Which operators carry a lower bound: 6 electrons in 5 orbitals of Co(CO)₄⁻ with its Co–C8 bond stretched to 3.95 Å

Co(CO)₄⁻, tetrahedral at the metal, with its Co–C8 bond stretched from 1.79 to 3.95 Å. Bond lengths in Å: Co–C6 1.79. We keep 6 electrons in 5 localized RHF/6-31G orbitals, and freeze the other 78. Filled in the mean field: 1 = d(Co), 2 = d′(Co), 3 = π(Co–C6). Empty: 4 = π*(Co–C6), 5 = s(Co).

Let a_p and b_p remove an up and a down electron from orbital p, and E_pq = a_p†a_q + b_p†b_q. Then H = Σ h_pq E_pq + ½ Σ (pq|rs) (E_pq E_rs − δ_qr E_ps) is defined by these rounded integrals, with h_pq = h_qp and (pq|rs) = (qp|rs) = (rs|pq). Any others are set to zero. That can drop small repulsion integrals. With that and the rounding, this H is only a model of the active space. Energies are in millihartree.
h11 = −3226, h22 = −2943, h33 = −2022, h44 = −2421, h55 = −1356, h12 = −109, h15 = 9, h25 = −95, h34 = −734
(11|11) = 808, (11|22) = 682, (11|33) = 406, (11|44) = 589, (11|55) = 335, (22|22) = 655, (22|33) = 379, (22|44) = 530, (22|55) = 324, (33|33) = 340, (33|44) = 398, (33|55) = 270, (44|44) = 553, (44|55) = 299, (55|55) = 271
(12|12) = 27, (13|13) = 10, (14|14) = 14, (15|15) = 5, (23|23) = 11, (24|24) = 14, (25|25) = 14, (34|34) = 116, (35|35) = 13, (45|45) = 7
(11|12) = 48, (11|15) = −2, (11|25) = 31, (11|34) = 196, (22|12) = 40, (22|15) = −2, (22|25) = 32, (22|34) = 163, (33|12) = 10, (33|25) = −2, (33|34) = 32, (44|12) = 25, (44|25) = 10, (44|34) = 99, (55|12) = 9, (55|25) = 5, (55|34) = 33
(12|25) = 2, (12|34) = 13, (13|14) = 8, (13|23) = −2, (13|24) = 3, (13|35) = 4, (13|45) = −2, (14|23) = 3, (14|24) = 4, (23|24) = 9, (23|35) = −6, (23|45) = 3, (25|34) = 17

E₀ is the lowest energy of this finite-basis H for 6 electrons with total spin 0. ⟨H⟩ is linear in the moments γ_pq = ⟨E_pq⟩ and Γ(pq|rs) = ⟨E_pq E_rs⟩ − δ_qr γ_ps, the spin-free one- and two-electron reduced density matrices (RDMs). As H is real, we can take the state to be real, with γ_pq = γ_qp and Γ(pq|rs) = Γ(rs|pq) = Γ(qp|sr). Minimizing ⟨H⟩ over all values of the moments that meet a chosen set of necessary conditions is a semidefinite program, and gives a lower bound (the variational 2-RDM method, or bootstrap).

Our operators are the excitations E_pq, the triplet excitations M_pq = √6 b_p†a_q, the singlet pairs S_pq = b_q a_p + b_p a_q, the triplet pairs T_pq = √6 a_q a_p, the hole pairs S† and T†, and c_p = √2 a_p and c†. The square roots only clear fractions. Averaging a state over all directions of its spin leaves γ and Γ unchanged, so we always do so, for trial states too. Then γ and Γ determine the averages of our operators' products. Normal ordering gives
⟨E_pq†E_rs⟩ = δ_pr γ_qs + Γ(qp|rs)
⟨M_pq†M_rs⟩ = 3δ_pr γ_qs − Γ(qp|rs) − 2Γ(qs|rp)
⟨S_pq†S_rs⟩ = Γ(pr|qs) + Γ(ps|qr)
⟨T_pq†T_rs⟩ = Γ(pr|qs) − Γ(ps|qr)
For holes, add 2δ_pq w_rs + 2δ_rs w_pq − δ_ps w_rq − δ_rq w_ps to each Γ(pq|rs), where w = δ − γ.

The N-representability conditions that we impose are:
- Sum rules, two for the number of electrons and one for the total spin: R = Σ γ_pp − 6, R_pq = Σ_r Γ(pq|rr) − 5γ_pq and V_pq = Σ_r Γ(pr|rq) + γ_pq are zero.
- Box bounds: 0 ≤ γ_pp ≤ 2, 0 ≤ Γ(pp|qq) ≤ 4, and any other γ is within ±1 and Γ within ±2.
- ⟨A†A⟩ ≥ 0 for each single operator A above.
- The square O†O has ⟨O†O⟩ ≥ 0 for every real combination O of the operators in a chosen basis, so that their moment matrix ⟨A†B⟩ is positive semidefinite. It has a block for each type of operator, and the constant 1 counts as type E. Complete blocks give the P (S, T), Q (S†, T†) and G (E, M) conditions.

This H is small enough to diagonalize, so we do that first. To make a trial state, we take the main kets of the exact lowest state, and optimize and round their amplitudes. This trial state, which we don't normalize, gives an upper bound. In its kets, pq creates the singlet pair a_p†b_q† + a_q†b_p†, and pp creates a_p†b_p†.
ψ = 200|11 22 33⟩ − 31|11 22 44⟩ + 5|11 22 34⟩ − 5|11 25 34⟩ − 5|11 33 44⟩ − 4|11 25 33⟩ − 4|22 33 44⟩ − 3|11 22 55⟩ − 3|11 33 55⟩ + 2|12 33 44⟩ + |11 44 55⟩ + |15 22 33⟩
Its energy is U ≈ −8827.806, and its correlation energy, counted from its first ket, is 21. The orbitals hold 2.00, 1.99, 1.95, 0.05 and 0.00 electrons, each rounded separately. By the gap we mean U minus the lower bound, and by a gain or loss a rise or fall of the lower bound. We also use E₀ to judge our progress and decide when to stop.

We start with all 111 operators in the basis. The bound is then −8828.199, and the gap is 0.393. Adding the T1 and T2 conditions as well, ⟨O†O + OO†⟩ ≥ 0 for every cubic O, would leave 0.064. The question is which of our operators the bound needs, if we let the gap grow to a limit of about 4.4. Choices are made before rounding, and ties or very near ties are broken arbitrarily. Gains, losses and computed bounds follow from the rounded gaps, so a very small gain or loss shows as zero. Moments, matrix entries, weights and other diagnostics are each rounded from unrounded values, so they can disagree in the last digits, or show as zero when small. Numbers are computed in floating point unless they are called proved. Proved bounds are rounded outwards, and the windows between them come from the printed numbers, as do percentages. By the minimizer we mean the optimal moments, taken near their analytic centre if they aren't unique.

Leaving aside the smallest blocks:
block | operators | gap without it | gap with no other block
E | 26 | 36.4 | 20.80
M | 25 | 0.597 | 230.7
S | 15 | 0.618 | 1313
S† | 15 | 2.371 | 1052
T | 10 | 0.393 | 2725
T† | 10 | 0.410 | 2725

The dual solution is a certificate: it writes ⟨H⟩ as the bound plus nonnegative terms, such as weighted squares. A term's slack is its value in ψ, so the slacks add up to the gap and show where the bound, or ψ, falls short. In a tight certificate, an operator's square can therefore have a large weight only if the operator nearly annihilates ψ. A certificate's split into squares isn't unique, so squares that we quote in different places can come from different splits.

These are some of the certificate's main squares:
weight | operator | slack
202 | E34 − 0.32 E55 + 0.19 E25 + 0.23 + … | 0.140
50 | M45 + 0.45 M35 + 0.17 M32 + 0.11 M54 + … | 0.031
42 | S33† − 0.48 S34† − 0.3 S25† + 0.14 S44† + … | 0.050
35 | M33 + 0.79 M44 + 0.68 M34 − 0.1 M43 + … | 0.027
13 | S55 + 0.91 S44 + 0.15 S33 + 0.14 S34 + … | 0.015
Since E34 puts an electron into the nearly full π(Co–C6), it nearly annihilates ψ, and its square averages to only 0.054 there.
Since M45 takes an electron from the nearly empty s(Co), it nearly annihilates ψ, and its square averages to only 0.0087 there.
To see why S33† and S44† go together, note that S33†|11 22 44⟩ = S44†|11 22 33⟩. These kets have amplitudes −31 and 200 in ψ, so they cancel in S33† + 0.15 S44†. Its square averages to 0.0011 in ψ, against 0.094 for S33† alone.

Losses from leaving out sum rules instead: the R_pp → 0.000; the other R_pq → 0.000; the spin rules → 0.011; all but R → 0.397.

We first remove the whole of blocks T, T†, c and c†, which leaves a gap of 0.410. We then try removing each operator in turn, and drop E11, E12, E21, M11, M21, S13, S14, S15, S23, S24, S25, S35, S45, S13†, S14†, S15†, S23†, S24†, S35† and S45†, which add little. That leaves a gap of 0.420. From here we remove one operator at a time. Removing an operator is like adding an infinite ε to its diagonal entry in the moment matrix. As ε grows, the bound falls at the rate Z, the operator's diagonal entry in the certificate's Gram matrix. But Z shrinks as other operators take over, at first over the range r = −Z/(dZ/dε). So Zr is a rough guide to the loss. It is usually too low, and far too low if the others can't take over fully. One extra solve gives Z and r for every operator, from the interior-point solver's Hessian on the central path at a barrier weight of gap/200. The first time, we try every removal by solving again. After that we try the four with the least Zr, five at random, and those that lost least when last tried. We take the one that loses least, and the tables show it with a random sample of the others that we tried.

Next we remove these, with the gap after each: E31 → 0.425; S12 → 0.432.

With 59 operators left, the gap is 0.432. We try 11 removals, and show 5.
operator | Z | r | Zr | loss
E22 | 4.3 | 0.0032 | 0.014 | 0.011
E41 | 0.0063 | 1.1 | 0.007 | 0.010
E51 | 0.0036 | 2.3 | 0.008 | 0.016
M12 | 1.1 | 0.0055 | 0.006 | 8.02
S33 | 0.38 | 0.25 | 0.10 | 0.280
We remove E41, which moves an electron from d(Co) to π*(Co–C6).
The new minimizer has γ34 = 0.0449 (0.0429 in ψ; coefficient −1468 in ⟨H⟩, counting every term with this moment) and Γ(14|42) = 0.0016 (0.0009 in ψ; coefficient 8 in ⟨H⟩). For A = E14, B = E24, C = E13 and D = E41,
⟨A†A⟩ = γ44 + Γ(14|41) = 0.001673
⟨A†B⟩ = Γ(14|42) = 0.001562, ⟨B†B⟩ = γ44 + Γ(24|42) = 0.00255
⟨A†C⟩ = γ34 + Γ(13|41) = 0.000314, ⟨B†C⟩ = Γ(13|42) = −0.00014, ⟨C†C⟩ = γ33 + Γ(13|31) = 0.00090
⟨A†D⟩ = Γ(14|14) = −0.0446, ⟨B†D⟩ = Γ(14|24) = −0.0193, ⟨C†D⟩ = Γ(13|14) = 0.0010, ⟨D†D⟩ = γ11 + Γ(14|41) = 1.95
So O = A − 0.5B − 0.4C + 0.02D has ⟨O†O⟩ = −0.000049, against 0.00043 in ψ.

Next we remove E22, which leaves a gap of 0.450.

With 57 operators left, the gap is 0.450. We try 11 removals, and show 8.
operator | Z | r | Zr | loss
E13 | 12 | 0.0049 | 0.059 | 0.052
E51 | 0.0029 | 2.0 | 0.006 | 0.013
M12 | 1.2 | 0.010 | 0.012 | 8.04
M24 | 2.7 | 0.0038 | 0.010 | 0.055
M35 | 8.7 | 0.012 | 0.10 | 0.141
M53 | 0.012 | 1.3 | 0.016 | 0.022
M55 | 2.4 | 0.0067 | 0.016 | 0.020
S33† | 33 | 0.0048 | 0.16 | 0.586
We remove E51, which moves an electron from d(Co) to s(Co).

Next we remove these, with the gap after each: M22 → 0.476; M55 → 0.483; M52 → 0.502.

With 53 operators left, the gap is 0.502. We try 14 removals, and show 6.
operator | Z | r | Zr | loss
E35 | 17 | 0.0093 | 0.16 | 0.287
E42 | 0.033 | 0.94 | 0.031 | 0.050
E52 | 0.47 | 2.9 | 1.4 | 2.400
M15 | 30 | 0.0076 | 0.23 | 0.245
M51 | 0.0020 | 6.2 | 0.012 | 0.021
S33† | 30 | 0.0055 | 0.17 | 0.609
We remove M51, which moves an electron from d(Co) to s(Co) and flips its spin.
The new minimizer has Γ(11|55) = 0.013 (0.008 in ψ). For A = M15, B = M25 and C = M51,
⟨A†A⟩ = 3γ55 − 2Γ(11|55) − Γ(15|51) = 0.0006
⟨A†B⟩ = −2Γ(12|55) − Γ(15|52) = −0.0019, ⟨B†B⟩ = 3γ55 − 2Γ(22|55) − Γ(25|52) = 0.006
⟨A†C⟩ = −3Γ(15|15) = 0.085, ⟨B†C⟩ = −3Γ(15|25) = 0.00, ⟨C†C⟩ = 3γ11 − 2Γ(11|55) − Γ(15|51) = 5.97
So O = A + 0.3B − 0.01C has ⟨O†O⟩ = −0.0011, against 0.00073 in ψ.

Next we remove S34, which leaves a gap of 0.549.

With 51 operators left, the gap is 0.549. We try 14 removals, and show 8.
operator | Z | r | Zr | loss
E24 | 27 | 0.0084 | 0.23 | 0.232
E42 | 0.028 | 1.0 | 0.028 | 0.044
E54 | 2.0 | 0.043 | 0.086 | 0.144
M24 | 3.9 | 0.0072 | 0.028 | 0.083
M35 | 7.7 | 0.018 | 0.14 | 0.195
M41 | 0.015 | 3.9 | 0.059 | 0.103
S11 | 0.014 | 2.6 | 0.036 | 0.067
S33† | 30 | 0.0056 | 0.17 | 0.682
We remove E42, which moves an electron from d′(Co) to π*(Co–C6).
The new minimizer has Γ(45|54) = −0.0037 (−0.0013 in ψ; coefficient 7 in ⟨H⟩) and Γ(23|45) = −0.011 (−0.007 in ψ; coefficient 6 in ⟨H⟩). For A = E45, B = E32, C = E54 and D = E42,
⟨A†A⟩ = γ55 + Γ(45|54) = 0.00434
⟨A†B⟩ = Γ(23|45) = −0.0114, ⟨B†B⟩ = γ22 + Γ(23|32) = 0.051
⟨A†C⟩ = Γ(45|45) = 0.0060, ⟨B†C⟩ = Γ(23|54) = −0.003, ⟨C†C⟩ = γ44 + Γ(45|54) = 0.051
⟨A†D⟩ = γ25 + Γ(24|45) = −0.0520, ⟨B†D⟩ = Γ(23|42) = −0.045, ⟨C†D⟩ = Γ(24|54) = 0.001, ⟨D†D⟩ = γ22 + Γ(24|42) = 1.94
So O = A + 0.2B − 0.1C + 0.03D has ⟨O†O⟩ = −0.00067, against 0.00040 in ψ.

With 50 operators left, the gap is 0.593. We try 9 removals, and show 6.
operator | Z | r | Zr | loss
E13 | 8.0 | 0.0051 | 0.041 | 0.062
E35 | 20 | 0.015 | 0.30 | 0.268
M12 | 0.45 | 0.016 | 0.007 | 8.01
M42 | 0.034 | 3.4 | 0.12 | 0.184
M53 | 0.020 | 2.0 | 0.040 | 0.053
S11 | 0.014 | 2.6 | 0.036 | 0.062
We remove M53, which moves an electron from π(Co–C6) to s(Co) and flips its spin.
The new minimizer has Γ(12|43) = −0.0029 (0.0005 in ψ; coefficient 26 in ⟨H⟩) and Γ(12|33) = −0.0031 (−0.0014 in ψ; coefficient 20 in ⟨H⟩). For A = M13, B = M23, C = M24 and D = M53,
⟨A†A⟩ = 3γ33 − 2Γ(11|33) − Γ(13|31) = 0.0061
⟨A†B⟩ = −2Γ(12|33) − Γ(13|32) = 0.0056, ⟨B†B⟩ = 3γ33 − 2Γ(22|33) − Γ(23|32) = 0.0111
⟨A†C⟩ = −2Γ(12|43) − Γ(13|42) = 0.0050, ⟨B†C⟩ = 3γ34 − 2Γ(22|34) − Γ(23|42) = 0.0054, ⟨C†C⟩ = 3γ44 − 2Γ(22|44) − Γ(24|42) = 0.014
⟨A†D⟩ = −Γ(13|35) − 2Γ(15|33) = −0.056, ⟨B†D⟩ = −Γ(23|35) − 2Γ(25|33) = 0.135, ⟨C†D⟩ = −Γ(24|35) − 2Γ(25|34) = 0.172, ⟨D†D⟩ = 3γ33 − 2Γ(33|55) − Γ(35|53) = 5.83
So O = A − 0.6B − 0.5C + 0.04D has ⟨O†O⟩ = −0.0034, against 0.0047 in ψ.

With 49 operators left, the gap is 0.646. We try 17 removals, and show 6.
operator | Z | r | Zr | loss
E32 | 3.3 | 0.039 | 0.13 | 0.228
E45 | 52 | 0.0093 | 0.48 | 0.343
M12 | 0.57 | 0.013 | 0.007 | 8.01
M45 | 49 | 0.036 | 1.8 | 0.512
S11 | 0.015 | 2.6 | 0.039 | 0.066
S22 | 0.030 | 2.2 | 0.066 | 0.118
We remove S11, which takes a singlet pair from d(Co).

With 48 operators left, the gap is 0.712. We try 11 removals, and show 6.
operator | Z | r | Zr | loss
E53 | 0.068 | 1.1 | 0.075 | 0.137
E55 | 34 | 0.035 | 1.2 | 56.3
M34 | 20 | 0.0073 | 0.15 | 0.174
M54 | 0.46 | 0.11 | 0.051 | 0.117
S22 | 0.025 | 2.2 | 0.055 | 0.097
S55 | 10 | 0.016 | 0.16 | 0.226
We remove S22, which takes a singlet pair from d′(Co).
The new minimizer has Γ(35|35) = −0.046 (−0.029 in ψ; coefficient 13 in ⟨H⟩), Γ(25|25) = −0.068 (−0.03 in ψ; coefficient 14 in ⟨H⟩), Γ(22|22) = 1.99, Γ(23|23) = 0.01, Γ(24|24) = −0.052, Γ(33|33) = 1.94, Γ(34|34) = −0.303, Γ(44|44) = 0.0503, Γ(45|45) = 0.0046 and Γ(55|55) = 0.0034. For O = S55 + 0.8 S44 + 0.15 S33 + 0.05 S22,
⟨O†O⟩ = 2Γ(55|55) + 1.28Γ(44|44) + 0.045Γ(33|33) + 0.005Γ(22|22) + 3.2Γ(45|45) + 0.6Γ(35|35) + 0.2Γ(25|25) + 0.48Γ(34|34) + 0.16Γ(24|24) + 0.03Γ(23|23) = 0.1684 (diagonal) − 0.1799 (cross terms) = −0.0115, against 0.0031 in ψ.

Next we remove M54, which leaves a gap of 0.880.

With 46 operators left, the gap is 0.880. We try 11 removals, and show 9.
operator | Z | r | Zr | loss
E13 | 17 | 0.0041 | 0.070 | 0.191
E53 | 0.10 | 1.1 | 0.11 | 0.188
M31 | 1.1 | 0.13 | 0.14 | 0.193
M34 | 17 | 0.010 | 0.17 | 0.194
M35 | 6.7 | 0.033 | 0.22 | 0.295
M43 | 0.39 | 0.35 | 0.14 | 0.182
S44 | 3.2 | 0.014 | 0.045 | 0.102
S25† | 2.3 | 0.014 | 0.032 | 8.06
S34† | 4.4 | 0.0090 | 0.040 | 0.178
We remove S44, which takes a singlet pair from π*(Co–C6).
The new minimizer has Γ(45|45) = −0.007 (0.005 in ψ; coefficient 7 in ⟨H⟩), Γ(35|35) = −0.066 (−0.03 in ψ; coefficient 13 in ⟨H⟩), Γ(33|33) = 1.94, Γ(34|34) = −0.304, Γ(44|44) = 0.051 and Γ(55|55) = 0.003. For O = S55 + 0.9 S44 + 0.2 S33,
⟨O†O⟩ = 2Γ(55|55) + 1.62Γ(44|44) + 0.08Γ(33|33) + 3.6Γ(45|45) + 0.8Γ(35|35) + 0.72Γ(34|34) = 0.006 + 0.083 + 0.155 − 0.025 − 0.053 − 0.219 = −0.053, against 0.016 in ψ.

Next we remove these, with the gap after each: S33 → 0.982; S55 → 0.982; M43 → 1.097; M34 → 1.166.

With 41 operators left, the gap is 1.166. We try 9 removals, and show 8.
operator | Z | r | Zr | loss
E15 | 6.9 | 0.015 | 0.10 | 8.36
E24 | 21 | 0.033 | 0.69 | 14.51
E32 | 2.4 | 0.039 | 0.094 | 0.177
E52 | 0.47 | 3.2 | 1.5 | 2.70
M12 | 0.59 | 0.024 | 0.014 | 8.00
M31 | 1.0 | 0.12 | 0.12 | 0.210
M33 | 43 | 0.065 | 2.8 | 0.729
S25† | 0.73 | 0.015 | 0.011 | 7.97
We remove E32, which moves an electron from d′(Co) to π(Co–C6). That makes the constant matter more: its loss rises from 9.34 to 12.57.
The new minimizer has γ25 = −0.050 (−0.041 in ψ; coefficient −190 in ⟨H⟩) and Γ(35|54) = −0.005 (−0.001 in ψ; coefficient 0 in ⟨H⟩). For A = E45, B = E35, C = E14 and D = E32,
⟨A†A⟩ = γ55 + Γ(45|54) = 0.0053
⟨A†B⟩ = Γ(35|54) = −0.0049, ⟨B†B⟩ = γ55 + Γ(35|53) = 0.007
⟨A†C⟩ = Γ(14|54) = −0.0008, ⟨B†C⟩ = Γ(14|53) = −0.0013, ⟨C†C⟩ = γ44 + Γ(14|41) = 0.007
⟨A†D⟩ = Γ(23|45) = −0.0121, ⟨B†D⟩ = γ25 + Γ(23|35) = −0.006, ⟨C†D⟩ = Γ(14|23) = −0.011, ⟨D†D⟩ = γ22 + Γ(23|32) = 0.049
So O = A + 0.7B + 0.6C + 0.4D has ⟨O†O⟩ = −0.0081, against 0.0042 in ψ.

Next we remove M35, which leaves a gap of 1.519.

With 39 operators left, the gap is 1.519. We try 12 removals, and show 6.
operator | Z | r | Zr | loss
1 | 139 | 0.017 | 2.4 | 24.21
E45 | 9.2 | 0.010 | 0.092 | 6.32
E53 | 0.076 | 1.2 | 0.091 | 0.139
M23 | 4.4 | 0.044 | 0.19 | 13.84
M41 | 0.030 | 5.8 | 0.17 | 0.266
S34† | 3.8 | 0.044 | 0.17 | 0.706
We remove E53, which moves an electron from π(Co–C6) to s(Co).
The new minimizer has Γ(23|45) = −0.013 (−0.007 in ψ; coefficient 6 in ⟨H⟩) and Γ(23|35) = 0.057 (0.039 in ψ; coefficient −12 in ⟨H⟩). For A = E23, B = E54 and C = E53,
⟨A†A⟩ = γ33 + Γ(23|32) = 0.0034
⟨A†B⟩ = Γ(23|45) = −0.0135, ⟨B†B⟩ = γ44 + Γ(45|54) = 0.054
⟨A†C⟩ = Γ(23|35) = 0.057, ⟨B†C⟩ = γ34 + Γ(35|54) = 0.04, ⟨C†C⟩ = γ33 + Γ(35|53) = 1.94
So O = A + 0.3B − 0.04C has ⟨O†O⟩ = −0.0023, against 0.0030 in ψ.

Next we remove these, with the gap after each: M31 → 1.909; M41 → 2.436.

With 36 operators left, the gap is 2.436. We try 11 removals, and show 6.
operator | Z | r | Zr | loss
E14 | 9.2 | 0.025 | 0.23 | 14.24
E15 | 23 | 0.039 | 0.90 | 12.82
E35 | 5.5 | 0.011 | 0.061 | 16.13
M12 | 0.78 | 0.047 | 0.037 | 8.01
M32 | 2.2 | 0.14 | 0.31 | 0.64
S25† | 1.2 | 0.015 | 0.018 | 7.83
We remove M32, which moves an electron from d′(Co) to π(Co–C6) and flips its spin.
The new minimizer has Γ(13|24) = 0.157 (0.00 in ψ; coefficient 6 in ⟨H⟩), γ22 = 1.987, γ44 = 0.062, Γ(11|44) = 0.105, Γ(14|23) = −0.155, Γ(14|41) = −0.05, Γ(22|33) = 3.88 and Γ(23|32) = −1.94. For O = M14 + 0.7 M32,
⟨O†O⟩ = [3γ44 − 2Γ(11|44) − Γ(14|41)] + 0.49[3γ22 − 2Γ(22|33) − Γ(23|32)] − 1.4[2Γ(13|24) + Γ(14|23)] = 0.026 + 0.069 − 0.223 = −0.128, against 0.074 in ψ.

Next we remove these, with the gap after each: M45 → 3.52; M42 → 3.54.

Every removal that we try now would take the gap past our limit, so we stop. A check of all the removals shows that the cheapest, of M44, would raise it to 4.86. We end with these 33 operators, for which the bound is −8831.35 and the gap is 3.54:
Block E: all but E11, E12, E21, E22, E31, E32, E41, E42, E51 and E53
Block M: M12, M13, M14, M15, M23, M24, M25, M33, M44
Block S†: S11†, S12†, S22†, S25†, S33†, S34†, S44†, S55†

Losses don't add. Two operators that can stand in for each other lose more together than the sum, and two that need each other lose less. We try a random 40 of the 346 pairs that share an orbital or a block. These are the three that lose most relative to the sum, the two that lose least, and two more at random:
A | B | without A | without B | without both
E24 | E44 | 15.52 | 5.67 | 66.4
E33 | S34† | 64.1 | 92.4 | 401
E34 | E43 | 137.1 | 16.57 | 495
M13 | M25 | 56.7 | 8.64 | 76.5
M13 | S12† | 56.7 | 87.7 | 145.7
S11† | S55† | 143.3 | 36.3 | 169.6
S12† | S33† | 87.7 | 88.4 | 168.1

For a proof in whole numbers, we take the conditions that we chose, and leave out operators or split blocks wherever that loses little. We then search for whole numbers near their sum-of-squares certificate for 20⟨H⟩, by lattice reduction and simulated annealing, having found nothing good enough for 10⟨H⟩. Each Gram matrix Z below is given by its lower triangle. It is positive semidefinite, since in Gaussian elimination every pivot is positive, and so Σ Z_AB ⟨A†B⟩ ≥ 0.

E34: 4080
1: 3620 3980
E55: −2232 −2042 1377
E25: 303 1071 −353 1175
E33: −1901 −2020 1060 −471 1032
E15: 0 −120 40 −160 30 794
E44: −1043 −1218 534 −298 617 53 412
E43: 674 658 −382 136 −339 0 −189 118
E52: 204 212 −115 58 −108 0 −62 37 12
Pivots: 4080, 768, 151, 215, 0.56, 41, 1.9, 0.03, 0.03

E23: 838
E13: −210 422
E24: 217 −70 406
E14: −70 −133 −240 259
E45: 41 −40 30 0 117
E35: 106 80 −19 0 30 77
E54: 60 −40 78 −34 42 4 30
Pivots: 838, 369, 349, 43, 111, 3.1, 2.9

M33: 1077
M15: −30 530
M44: 679 −7 433
M25: 53 120 32 48
M12: 0 −14 0 −13 8
Pivots: 1077, 529, 4.7, 14, 1.1

M13: 421
M14: −323 394
M24: −130 −40 176
M23: 110 −130 7 73
Pivots: 421, 146, 2.3, 27

S33†: 1547
S12†: −20 1440
S22†: 55 50 937
S11†: 50 130 135 712
S25†: −113 20 31 0 49
S44†: 243 40 70 70 −15 47
S34†: −182 60 90 80 19 −16 42
S55†: 65 0 41 25 −5 14 −2 5
Pivots: 1547, 1440, 933, 681, 39, 0.03, 1.0, 0.14

Single squares, with |O|² = O†O: 785|M45|² + 345|T34†|² + 379|T14†|²
Sum rules: −25371 R + 6730 R11 + 840 R12 − 120 R15 + 5494 R22 + 1184 R25 + 2232 R33 + 6548 R34 + 5455 R44 + 1027 R55 − 74 V11 + 560 V12 + 40 V15 − 818 V22 − 28 V25 + 273 V33 − 60 V34 + 868 V44 − 90 V55
Subtract the averages of all these from 20⟨H⟩. For example, these coefficients of 20⟨H⟩ split as follows:
γ25: −3800 = 2336 (E) − 84 (M) − 104 (S†) − 5948 (sum rules)
γ34: −29360 = 4544 (E) − 1896 (M) + 792 (S†) − 32800 (sum rules)
Γ(11|25): 1240 = 56 (M) + 1184 (sum rules)
Γ(11|34): 7840 = 1292 (M) + 6548 (sum rules)
Γ(12|21): 540 = −8 (M) + 1440 (S†) − 892 (sum rules)
Γ(13|31): 200 = 422 (E) − 421 (M) + 199 (sum rules)
Γ(22|34): 6520 = −28 (M) + 6548 (sum rules)
Γ(23|32): 220 = 838 (E) − 73 (M) − 545 (sum rules)
Γ(25|34): 680 = 680 (E)
Γ(34|34): 2320 = 1348 (E) + 972 (S†)
The remainder is −176604 − 8Γ(11|22) + 4Γ(11|44) + 3Γ(11|55) + 2Γ(12|52) + 3Γ(22|44) + 6Γ(22|55) + 10Γ(33|44) + 21Γ(33|55) + 386Γ(55|55), which by the box bounds is at least −176640.
So E₀ ≥ −176640/20. The computed bound was −8831.35, so this shorter proof gives up 0.65.

With the trial state, we have proved −8832.00 ≤ E₀ ≤ −8827.80, a window of 4.20, or 20% of ψ's correlation energy. Our earlier diagonalization gave E₀ ≈ −8827.87, so the lower bound is off by 4.13 and the upper by 0.07.